Quantum bond vibrations in a C₂₈H₁₆ skeleton with seven six-membered rings

In a Su–Schrieffer–Heeger model without Coulomb terms, 28 π electrons in all, each of spin ½, move on 28 carbon atoms, bonded along 1–2–3–4–5–6–7–8–9–10–11–12–13–14–1, 2–28–27–5, 3–12, 4–9, 7–26–25–24–23–8, 10–18–19–20–21–22–17–18, 11–15–16–17. The one-electron matrix h has −t on each of the 34 bonds, and each t is the coordinate of its own untruncated oscillator, with the potential (t − 1)²/κ and the quantum ω. In units of an unstrained bond's hopping, κ = 0.8 and ω = 0.1. Enclose the ground energy E, counted from the free oscillators' zero-point energy.

Bounds are rounded outwards (lower ones down, upper ones up), and both terms of a bond's energy are rounded so as to lower it. The tables' gaps come from the printed numbers.

At t = 1, det(x + h) = (x − 1)²(x + 1)²(x²⁴ − 32x²² + 444x²⁰ − 3520x¹⁸ + 17685x¹⁶ − 59013x¹⁴ + 133207x¹² − 203072x¹⁰ + 204867x⁸ − 130966x⁶ + 49066x⁴ − 9323x² + 625). The occupied Hückel levels are −2.648, −2.295, −2.212, −1.866, −1.744, −1.513, −1.362, −1.249, −1.210, −1.000, −1.000, −0.723, −0.694, −0.366, which before rounding give −39.763. A Lewis structure that doubles 1–14, 2–28, 3–4, 5–27, 6–7, 8–9, 10–11, 12–13, 15–16, 17–22, 18–19, 20–21, 23–24, 25–26, at t = 1.8, gives E ≤ −14·2.8 = −39.2.

At any geometry the electrons' energy is at least −tr|X|, with X = h − μ, and tr|X| ≤ tr(A + XA⁻¹X)/2 for every matrix A > 0. That is quadratic in the t's, so H lies above a set of softened harmonic oscillators. For μ = 0 and a diagonal A, each atom adds −A/2. A bond gains −ct², with c the mean of 1/A on its two atoms, and its ground energy is −c/(1 − κc) + (ω/2)(√(1 − κc) − 1).
A = 2.4, as in McClelland's bound, gives E ≥ −28·1.2 − 34(0.625 + 0.0092) = −55.1628. Better, take A = 2.2 on the 16 atoms with two bonds and 2.6 on the twelve atoms with three bonds:
ten bonds of type 2–2: c = 5/11, 1 − κc = 7/11, energy −0.7143 − 0.0102
twelve bonds of type 2–3: c = 60/143, 1 − κc = 95/143, energy −0.6316 − 0.0093
twelve bonds of type 3–3: c = 5/13, 1 − κc = 9/13, energy −0.5556 − 0.0084
So E ≥ −(16·2.2 + 12·2.6)/2 − 10·0.7245 − 12·0.6409 − 12·0.564 = −54.9038.

From above, relaxing the bonds to t = 1 + κp, with p the bond order, moves the levels to −3.80, −3.36, −3.23, −2.74, −2.60, −2.26, −2.02, −1.83, −1.81, −1.51, −1.43, −1.15, −1.07, −0.64, at an elastic cost of 9.584. From the unrounded levels, that determinant gives E ≤ −49.302, and mixing in states with one phonon and one electron–hole pair gives E ≤ −49.418 (70 ms). The unrounded levels' HOMO–LUMO gap goes from 0.731 to 1.280. The tables give upper minus lower bound relative to the upper bound's gain over Hückel, here 9.655. The choice A = |X|, with μ at the Fermi level, makes the inequality exact at one geometry. At the relaxed one its diagonal is 1.94, 2.30, 2.26, 2.25, 2.30, 1.84, 2.32, 2.26, 2.21, 2.22, 2.24, 2.27, 1.95, 2.05, 1.99, 1.96, 2.31, 2.28, 1.98, 2.03, 2.03, 1.97, 1.98, 2.01, 2.03, 1.96, 1.97, 1.97. The first two rows are worked above, and each later bound is a separate certificate with a full matrix A.
A | E ≥ | gap
a number | −55.1628 | 60%
by number of bonds | −54.9038 | 57%
|X| with every t ≈ 1.47 | −50.012 | 6.2%
|X| at the relaxed geometry | −49.775 | 3.7%
optimized (20 ms) | −49.769 | 3.6%

At the relaxed geometry the comparison potential touches the true one and is convex, so for classical nuclei that geometry is the global minimum (to 10⁻⁶ in energy). The optimized A leaves frequencies of 0.60 to 0.83 times ω. Against the determinant it loses 0.467, 1.2% of that in the potential's minimum and 98.8% in zero-point energy, while the phonon admixture gains 0.116. Uncertified:
bonds | Hückel p | relaxed t | mean t in the lower bound
1–2 | 0.60 | 1.50 | 1.49
1–14 | 0.67 | 1.53 | 1.53
2–3 | 0.53 | 1.44 | 1.43
2–28, 5–27 | 0.49 | 1.35 | 1.35
3–4 | 0.52 | 1.39 | 1.39
3–12 | 0.54 | 1.44 | 1.44
4–5 | 0.49 | 1.39 | 1.39
4–9 | 0.57 | 1.48 | 1.47
5–6 | 0.63 | 1.54 | 1.53
6–7, 8–23, 17–22 | 0.57 | 1.44 | 1.44
7–8 | 0.51 | 1.43 | 1.42
7–26 | 0.55 | 1.42 | 1.42
8–9 | 0.51 | 1.40 | 1.40
9–10 | 0.48 | 1.36 | 1.37
10–11 | 0.59 | 1.51 | 1.49
10–18 | 0.49 | 1.38 | 1.38
11–12 | 0.45 | 1.34 | 1.34
11–15 | 0.55 | 1.41 | 1.41
12–13 | 0.61 | 1.49 | 1.49
13–14 | 0.67 | 1.54 | 1.53
15–16 | 0.75 | 1.62 | 1.61
16–17 | 0.53 | 1.40 | 1.40
17–18 | 0.53 | 1.45 | 1.44
18–19 | 0.58 | 1.45 | 1.45
19–20, 21–22 | 0.71 | 1.59 | 1.58
20–21 | 0.61 | 1.47 | 1.47
23–24 | 0.71 | 1.60 | 1.59
24–25 | 0.61 | 1.45 | 1.46
25–26 | 0.72 | 1.60 | 1.59
27–28 | 0.78 | 1.67 | 1.65

one change | range of relaxed t | E ≥, relaxed A | E ≥, optimized A | E ≤ | gap
ω = 0.03 | as above | −49.444 | −49.444 | −49.338 | 1.1%
ω = 0.3 | as above | −50.719 | −50.670 | −49.614 | 11%
ω = 0.5 | as above | −51.664 | −51.535 | −49.779 | 18%
ω = 1 | as above | −54.025 | −53.584 | −50.105 | 34%
κ = 0.1 | 1.04 to 1.08 | −41.025 | −41.025 | −40.971 | 4.5%
κ = 0.2 | 1.09 to 1.16 | −42.283 | −42.282 | −42.178 | 4.3%
κ = 0.3 | 1.13 to 1.24 | −43.537 | −43.535 | −43.385 | 4.1%
κ = 1.2 | 1.48 to 2.03 | −54.747 | −54.737 | −54.255 | 3.3%
κ = 1.5 | 1.56 to 2.31 | −58.476 | −58.464 | −57.894 | 3.1%